Choosing among the T1 and T2′ conditions

Example 1: the molecule CH₆N₂ (SMILES NCN), in 6-31G

The molecule CH₆N₂ (SMILES NCN, with its heavy atoms numbered from the left). Its nuclei are fixed at these points, in Å:
N1 0.025 −0.162 −1.251
C −0.072 0.549 −0.001
N3 0.118 −0.327 1.154
H4 0.923 −0.629 −1.305
H5 −0.693 −0.877 −1.304
H6 −1.044 1.072 0.007
H7 0.724 1.299 0.022
H8 0.205 0.212 2.007
H9 −0.676 −0.951 1.26
We keep 20 electrons in 36 localized RHF/6-31G orbitals, and freeze 6 core electrons. Filled in Hartree–Fock: 1 = sp(N1), 2 = σ(N1–C), 3 = σ(N1–H4), 4 = σ(N1–H5), 5 = σ(C–N3), 6 = σ(C–H6), 7 = σ(C–H7), 8 = sp(N3), 9 = σ(N3–H8), 10 = σ(N3–H9). Empty: 11 = σ*(N1–C), 12 = σ*(N1–H4), 13 = σ*(N1–H5), 14 = σ*(C–N3), 15 = σ*(C–H6), 16 = σ*(C–H7), 17 = σ*(N3–H8), 18 = σ*(N3–H9). Outer (empty, and beyond the valence shells): 19–22 = s, px, py, pz on N1; 23–26 = s, px, py, pz on C; 27–30 = s, px, py, pz on N3; 31 = s on H4; 32 = s on H5; 33 = s on H6; 34 = s on H7; 35 = s on H8; 36 = s on H9.

H is the Hamiltonian in these orbitals, defined by its integrals rounded to doubles, and E₀ is its lowest singlet energy, in this finite basis and not the continuum. Energies are in millihartree, measured from the Hartree–Fock energy, rounded to −150.16844 hartree. Hartree–Fock means the solution that our iterations reach, which need not be the lowest. Bounds are proved, rounding errors included, and other numbers are only computed. The bounds are rounded outwards, and the windows between them come from the printed numbers. A solve can stop short of its optimum, usually by under 0.1 millihartree, so two solves of the same program can differ slightly.

A lower bound L comes from a semidefinite program that writes H − L as a sum of squares, plus terms that vanish at this electron number and spin. The P, Q and G conditions supply the squares O†O in which O is a sum of terms a_p a_q (P), of terms a†_p a†_q (Q), or of terms a†_p a_q and a constant (G). The T2′ condition supplies (C + u)†(C + u) + (C + v)(C + v)†, whose three-body parts cancel. Here C is a sum of cubic terms a†_p a_q a_r, and u and v are sums of single annihilators. The T1 condition supplies C†C + CC† with C a sum of terms a_p a_q a_r. For a singlet, T1 and T2′ each split by the spin of C, into a doublet and a quartet part. The quartet part of T2′ has no u or v, so it is plain T2. The dual program minimizes the energy over one- and two-electron density matrices that give the vanishing terms a zero mean and no allowed square a negative one. No real state need have these relaxed density matrices. A square's mean is a quadratic form in its coefficients, so each condition says that this form's matrix has no negative eigenvalue. To write it, we normal-order the terms with respect to Hartree–Fock, and count distinct products of spin-orbital operators as orthonormal.

An upper bound comes from a trial state, for which we try two or more choices of orbitals and starting point, suggested by a rough solve with the whole T2′ doublet, and keep the most promising. Apart from the bound, we compute the state's second-order perturbation correction, from a random sample of its terms if there are too many to sum.

A selected-CI trial state of about 1.9 million determinants in localized orbitals gives E₀ ≤ −343.0, and second-order perturbation theory would lower its energy by 5.8. P, Q and G give E₀ ≥ −458.2, so the window between the bounds is 115.2 wide.

P, Q, G and the whole T2′ doublet give E₀ ≥ −352.5, a window of 9.5. All of T1 and the T2 quartet add less than 0.1 to that.

In full, the cubic conditions have 15540 rows (T1 doublet), 7140 rows (T1 quartet), 46656 rows (T2′ doublet) and 22680 rows (T2 quartet), one for each independent cubic term. We now start again without them, and add only some at a time, chosen by where their three orbital indices lie. Each round tries several additions, and keeps the one that gains most per new row. We stop after nine rounds, or sooner if we have fewer than four additions to try, or if what is left to gain is under 3% of the rise from our first bound to the whole T2′ doublet's. The sets of orbitals are these.
set | what it holds | orbitals
occupied | the filled orbitals | 1–10
valence | the valence orbitals | 1–18
N1 | the orbitals that involve N1 | 1–4, 11–13, 19–22
correlated | the orbitals whose occupation changes most in the trial state | 2–7, 9–11, 14

Before trying a change, we find the lowest and the fifth-lowest eigenvalue of the enlarged matrix at the present relaxed density matrices, in thousandths. A negative eigenvalue is a violation, and any above −0.05 is shown as 0.

For each cubic condition we consider all its rows, those with a repeated index, and those with at least one, two or three indices in each set. A round's candidates are the ones that would add at least 20 rows and at least 25% to our cubic rows, with only one of each size for each condition. If there are more than nine, we make a quick estimate of the lowest eigenvalue with each, and try the six with the lowest ratio of that to √(new rows), and three others at random.

Round 1. We try 9 of the 43 candidates.
addition | new rows | lowest eigenvalue | fifth
(a) T1 doublet, all three indices in the valence set | 1938 | −8.5 | −7.6
(b) T1 doublet, all three indices in the N1 set | 440 | −6.2 | −4.5
(c) T1 quartet, all three indices in the N1 set | 165 | −1.8 | −1.1
(d) T2′ doublet, at least two indices in the correlated set | 8800 | −21.8 | −17.4
(e) T2′ doublet, all three indices in the valence set | 5832 | −27.9 | −19.8
(f) T2′ doublet, at least two indices in the valence set | 23328 | −37.4 | −30.0
(g) T2′ doublet, at least one index in the valence set | 40824 | −38.4 | −34.1
(h) T2′ doublet, all three indices in the N1 set | 1331 | −14.2 | −10.0
(i) T2 quartet, all three indices in the N1 set | 605 | −5.9 | −4.7
Gains (here and below, from the unrounded bounds), largest first: (g) 105, (f) 93.4, (d) 36.3, (e) 32.3, (h) 11.2, (a) 6.7, (i) 3.9, (b) 2.4, (c) 0.36.
We add (h), which gives E₀ ≥ −447.0, a window of 104.0.

Round 2, with 1331 rows of T2′ doublet. We try 9 of the 39 candidates.
addition | new rows | lowest eigenvalue | fifth
(a) T1 doublet, all three indices in the valence set | 1938 | −8.2 | −7.3
(b) T2′ doublet, all three indices in the correlated set | 936 | −8.3 | −5.2
(c) T2′ doublet, at least two indices in the correlated set | 8400 | −22.6 | −18.0
(d) T2′ doublet, at least one index in the correlated set | 28092 | −36.1 | −30.3
(e) T2′ doublet, all three indices in the valence set | 5489 | −28.1 | −20.4
(f) T2′ doublet, at least two indices in the valence set | 22397 | −37.3 | −29.2
(g) T2′ doublet, at least one index in the valence set | 39557 | −38.3 | −32.4
(h) T2 quartet, at least two indices in the correlated set | 4220 | −7.9 | −6.0
(i) T2 quartet, at least one index in the valence set | 19926 | −9.4 | −8.5
Gains, largest first: (g) 94.1, (d) 84.6, (f) 84.0, (c) 41.4, (e) 33.8, (i) 31.3, (h) 7.1, (a) 4.7, (b) 4.6.
We add (e), which gives E₀ ≥ −413.2, a window of 70.2.

Round 3, with 6820 rows of T2′ doublet. We try 9 of the 29 candidates.
addition | new rows | lowest eigenvalue | fifth
(a) T1 doublet, all three indices in the valence set | 1938 | 0 | 0
(b) T2′ doublet, at least two indices in the correlated set | 5208 | −5.1 | −4.0
(c) T2′ doublet, at least one index in the correlated set | 23088 | −13.5 | −9.0
(d) T2′ doublet, at least two indices in the valence set | 16908 | −9.9 | −7.8
(e) T2′ doublet, at least one index in the valence set | 34068 | −15.1 | −11.3
(f) T2′ doublet, a repeated index | 2672 | −5.2 | −3.2
(g) T2′ doublet, in full | 39836 | −15.1 | −11.5
(h) T2 quartet, at least two indices in the correlated set | 4220 | −0.9 | −0.1
(i) T2 quartet, at least one index in the N1 set | 15180 | −1.4 | −1.2
Gains, largest first: (g) 60.7, (e) 60.4, (c) 53.1, (d) 50.3, (b) 24.0, (f) 21.8, (i) 2.1, (h) 0.19, (a) 0.00.
We add (f), which gives E₀ ≥ −391.4, a window of 48.4.

Round 4, with 9492 rows of T2′ doublet. We try 9 of the 27 candidates.
addition | new rows | lowest eigenvalue | fifth
(a) T1 doublet, at least one index in the valence set | 13602 | −2.0 | −1.4
(b) T1 doublet, at least two indices in the N1 set | 3465 | −0.9 | −0.2
(c) T1 quartet, at least two indices in the valence set | 3570 | −0.7 | 0
(d) T2′ doublet, at least two indices in the correlated set | 4716 | −2.7 | −1.9
(e) T2′ doublet, at least one index in the correlated set | 22104 | −7.8 | −5.4
(f) T2′ doublet, at least two indices in the valence set | 16020 | −5.8 | −4.3
(g) T2′ doublet, at least one index in the valence set | 32292 | −9.2 | −6.5
(h) T2′ doublet, at least one index in the N1 set | 24354 | −4.6 | −3.7
(i) T2′ doublet, in full | 37164 | −9.2 | −6.6
Gains, largest first: (i) 38.9, (g) 38.8, (e) 35.1, (f) 34.2, (h) 17.5, (d) 14.2, (a) 1.7, (b) 0.04, (c) 0.01.
We add (d), which gives E₀ ≥ −377.2, a window of 34.2.

Round 5, with 14208 rows of T2′ doublet. We try 9 of the 24 candidates.
addition | new rows | lowest eigenvalue | fifth
(a) T1 quartet, at least two indices in the valence set | 3570 | −0.4 | 0
(b) T2′ doublet, at least one index in the occupied set | 17496 | −4.4 | −3.2
(c) T2′ doublet, at least two indices in the valence set | 11304 | −3.2 | −2.5
(d) T2′ doublet, at least one index in the valence set | 27576 | −5.0 | −3.6
(e) T2′ doublet, at least one index in the N1 set | 20898 | −2.5 | −1.9
(f) T2′ doublet, at least one index in the correlated set | 17388 | −3.6 | −2.6
(g) T2′ doublet, in full | 32448 | −5.1 | −3.7
(h) T2 quartet, at least two indices in the correlated set | 4220 | 0 | 0
(i) T2 quartet, at least one index in the valence set | 19926 | −0.6 | −0.5
Gains, largest first: (g) 24.7, (d) 24.6, (b) 23.4, (f) 20.9, (c) 20.0, (e) 10.0, (i) 0.01, (a) 0.00, (h) 0.00.
We add (c), which gives E₀ ≥ −357.3, a window of 14.3.

Round 6, with 25512 rows of T2′ doublet. We try 9 of the 15 candidates.
addition | new rows | lowest eigenvalue | fifth
(a) T1 doublet, at least one index in the valence set | 13602 | −0.6 | −0.1
(b) T1 doublet, at least one index in the N1 set | 10340 | −0.7 | 0
(c) T1 doublet, in full | 15540 | −0.8 | −0.3
(d) T1 quartet, in full | 7140 | 0 | 0
(e) T2′ doublet, at least one index in the correlated set | 9036 | −0.7 | −0.5
(f) T2′ doublet, at least one index in the valence set | 16272 | −0.8 | −0.7
(g) T2′ doublet, in full | 21144 | −1.0 | −0.8
(h) T2 quartet, at least one index in the correlated set | 14230 | 0 | 0
(i) T2 quartet, in full | 22680 | 0 | 0
Gains, largest first: (g) 4.7, (f) 4.6, (e) 3.4, (c) 0.04, (a) 0.02, (b) 0.00, (d) 0.00, (h) 0.00, (i) 0.00.
We add (e), which gives E₀ ≥ −353.9, a window of 10.9.

Example 2: cyanamide with its N1–C–N3 angle at 160°, in 6-31G

The definitions and methods carry over from above, with every symbol now referring to this example.

Cyanamide (CH₂N₂, SMILES NC#N, with its heavy atoms numbered from the left), with its N1–C–N3 angle set to 160°. Its nuclei are fixed at these points, in Å:
N1 −0.186 −1.07 0
C −0.078 0.245 0
N3 0.401 1.287 0
H4 −0.518 −1.494 −0.853
H5 −0.518 −1.494 0.853
We keep 16 electrons in 28 localized RHF/6-31G orbitals, and freeze 6 core electrons. Filled in Hartree–Fock: 1 = sp(N1), 2 = σ(N1–C), 3 = σ(N1–H4), 4 = σ(N1–H5), 5 = σ(C–N3), 6 = π(C–N3), 7 = πz(C–N3), 8 = sp(N3). Empty: 9 = σ*(N1–C), 10 = σ*(N1–H4), 11 = σ*(N1–H5), 12 = σ*(C–N3), 13 = π*(C–N3), 14 = πz*(C–N3). Outer (empty, and beyond the valence shells): 15–18 = s, px, py, pz on N1; 19–22 = s, px, py, pz on C; 23–26 = s, px, py, pz on N3; 27 = s on H4; 28 = s on H5.

Energies are in millihartree, measured from the Hartree–Fock energy, rounded to −147.83140 hartree.

A selected-CI trial state of about 2 million determinants in localized orbitals gives E₀ ≤ −326.5, and second-order perturbation theory would lower its energy by 2.2. P and G alone give E₀ ≥ −438.1, so the window between the bounds is 111.6 wide.

P, Q, G and the whole T2′ doublet give E₀ ≥ −332.1, a window of 5.6. All of T1 and the T2 quartet add less than 0.1 to that.

In full, the cubic conditions have 7308 rows (T1 doublet), 3276 rows (T1 quartet), 21952 rows (T2′ doublet) and 10584 rows (T2 quartet), one for each independent cubic term. The sets of orbitals are these.
set | what it holds | orbitals
occupied | the filled orbitals | 1–8
empty | the empty orbitals | 9–28
N1 | the orbitals that involve N1 | 1–4, 9–11, 15–18
correlated | the orbitals whose occupation changes most in the trial state | 1–4, 6–11, 13, 14

We also try Q in every round until we add it.

Round 1. We try Q and 9 of the 55 candidates.
addition | new rows | lowest eigenvalue | fifth
(a) Q, in full | 784 | −71.6 | −7.9
(b) T1 doublet, all three indices in the N1 set | 440 | −26.0 | −18.4
(c) T1 doublet, all three indices in the correlated set | 572 | −57.7 | −34.0
(d) T1 doublet, at least two indices in the correlated set | 2876 | −62.4 | −61.7
(e) T1 doublet, a repeated index | 756 | −61.9 | −61.0
(f) T1 quartet, at least two indices in the occupied set | 616 | −7.7 | −4.2
(g) T2′ doublet, all three indices in the correlated set | 1728 | −90.9 | −62.3
(h) T2′ doublet, at least one index in the correlated set | 17856 | −106.4 | −73.5
(i) T2′ doublet, a repeated index | 2296 | −86.6 | −61.0
(j) T2 quartet, at least two indices in the correlated set | 4152 | −33.9 | −19.0
Gains (here and below, from the unrounded bounds), largest first: (h) 99.9, (d) 26.1, (g) 25.4, (i) 23.7, (j) 23.0, (a) 19.2, (c) 11.7, (e) 10.2, (b) 3.9, (f) 1.8.
We add (a), which gives E₀ ≥ −418.9, a window of 92.4.

Round 2, with 784 rows of Q. We try 9 of the 55 candidates.
addition | new rows | lowest eigenvalue | fifth
(a) T1 doublet, at least two indices in the empty set | 5860 | −6.1 | −5.3
(b) T1 doublet, all three indices in the correlated set | 572 | −8.2 | −6.6
(c) T1 quartet, all three indices in the correlated set | 220 | −3.5 | −1.9
(d) T2′ doublet, at least two indices in the occupied set | 4352 | −30.0 | −15.1
(e) T2′ doublet, all three indices in the N1 set | 1331 | −12.7 | −8.6
(f) T2′ doublet, all three indices in the correlated set | 1728 | −22.5 | −15.7
(g) T2′ doublet, at least two indices in the correlated set | 8640 | −32.4 | −24.9
(h) T2 quartet, all three indices in the empty set | 3800 | −1.0 | −0.4
(i) T2 quartet, all three indices in the correlated set | 792 | −8.6 | −6.4
Gains, largest first: (g) 56.1, (d) 46.2, (f) 15.0, (e) 9.9, (i) 5.2, (a) 4.5, (b) 3.4, (c) 0.52, (h) 0.12.
We add (d), which gives E₀ ≥ −372.8, a window of 46.3.

Round 3, with 784 rows of Q and 4352 rows of T2′ doublet. We try 9 of the 37 candidates.
addition | new rows | lowest eigenvalue | fifth
(a) T1 quartet, at least one index in the N1 set | 2596 | −1.8 | −1.1
(b) T2′ doublet, at least one index in the occupied set | 9600 | −10.5 | −7.4
(c) T2′ doublet, in full | 17600 | −13.0 | −8.8
(d) T2′ doublet, at least one index in the N1 set | 13375 | −10.6 | −6.3
(e) T2′ doublet, at least two indices in the correlated set | 5000 | −9.7 | −6.3
(f) T2′ doublet, at least one index in the correlated set | 13550 | −12.7 | −8.3
(g) T2′ doublet, a repeated index | 1640 | −3.9 | −2.7
(h) T2 quartet, all three indices in the empty set | 3800 | 0 | 0
(i) T2 quartet, at least two indices in the N1 set | 3597 | −2.1 | −1.1
Gains, largest first: (c) 40.7, (f) 38.7, (b) 37.0, (d) 24.2, (e) 23.9, (g) 10.1, (i) 1.8, (a) 0.50, (h) 0.00.
We add (g), which gives E₀ ≥ −362.7, a window of 36.2.

Round 4, with 784 rows of Q and 5992 rows of T2′ doublet. We try 9 of the 32 candidates.
addition | new rows | lowest eigenvalue | fifth
(a) T1 doublet, all three indices in the empty set | 2660 | 0 | 0
(b) T2′ doublet, at least one index in the occupied set | 9120 | −7.5 | −5.2
(c) T2′ doublet, in full | 15960 | −8.9 | −5.9
(d) T2′ doublet, at least two indices in the N1 set | 5040 | −4.7 | −3.0
(e) T2′ doublet, at least one index in the N1 set | 12372 | −7.4 | −4.2
(f) T2′ doublet, at least two indices in the correlated set | 4590 | −6.7 | −4.5
(g) T2′ doublet, at least one index in the correlated set | 12600 | −8.7 | −5.7
(h) T2 quartet, at least two indices in the occupied set | 2064 | −0.7 | 0
(i) T2 quartet, at least one index in the N1 set | 8272 | −1.6 | −0.7
Gains, largest first: (c) 30.6, (g) 29.7, (b) 28.6, (f) 20.9, (e) 18.6, (d) 12.0, (i) 1.3, (h) 0.28, (a) 0.00.
We add (f), which gives E₀ ≥ −341.8, a window of 15.3.

Round 5, with 784 rows of Q and 10582 rows of T2′ doublet. We try 9 of the 27 candidates.
addition | new rows | lowest eigenvalue | fifth
(a) T1 doublet, at least one index in the empty set | 7140 | −1.2 | −0.6
(b) T1 doublet, in full | 7308 | −1.2 | −0.7
(c) T2′ doublet, at least one index in the occupied set | 5490 | −2.2 | −1.6
(d) T2′ doublet, all three indices in the empty set | 5880 | −1.7 | −0.6
(e) T2′ doublet, in full | 11370 | −3.6 | −1.9
(f) T2′ doublet, at least two indices in the N1 set | 2808 | −0.7 | −0.4
(g) T2′ doublet, at least one index in the correlated set | 8010 | −3.2 | −1.5
(h) T2 quartet, all three indices in the empty set | 3800 | 0 | 0
(i) T2 quartet, at least one index in the correlated set | 8664 | 0 | 0
Gains, largest first: (e) 9.7, (g) 8.8, (c) 8.6, (d) 2.7, (f) 1.8, (b) 0.76, (a) 0.74, (h) 0.00, (i) 0.00.
We add (c), which gives E₀ ≥ −333.1, a window of 6.6.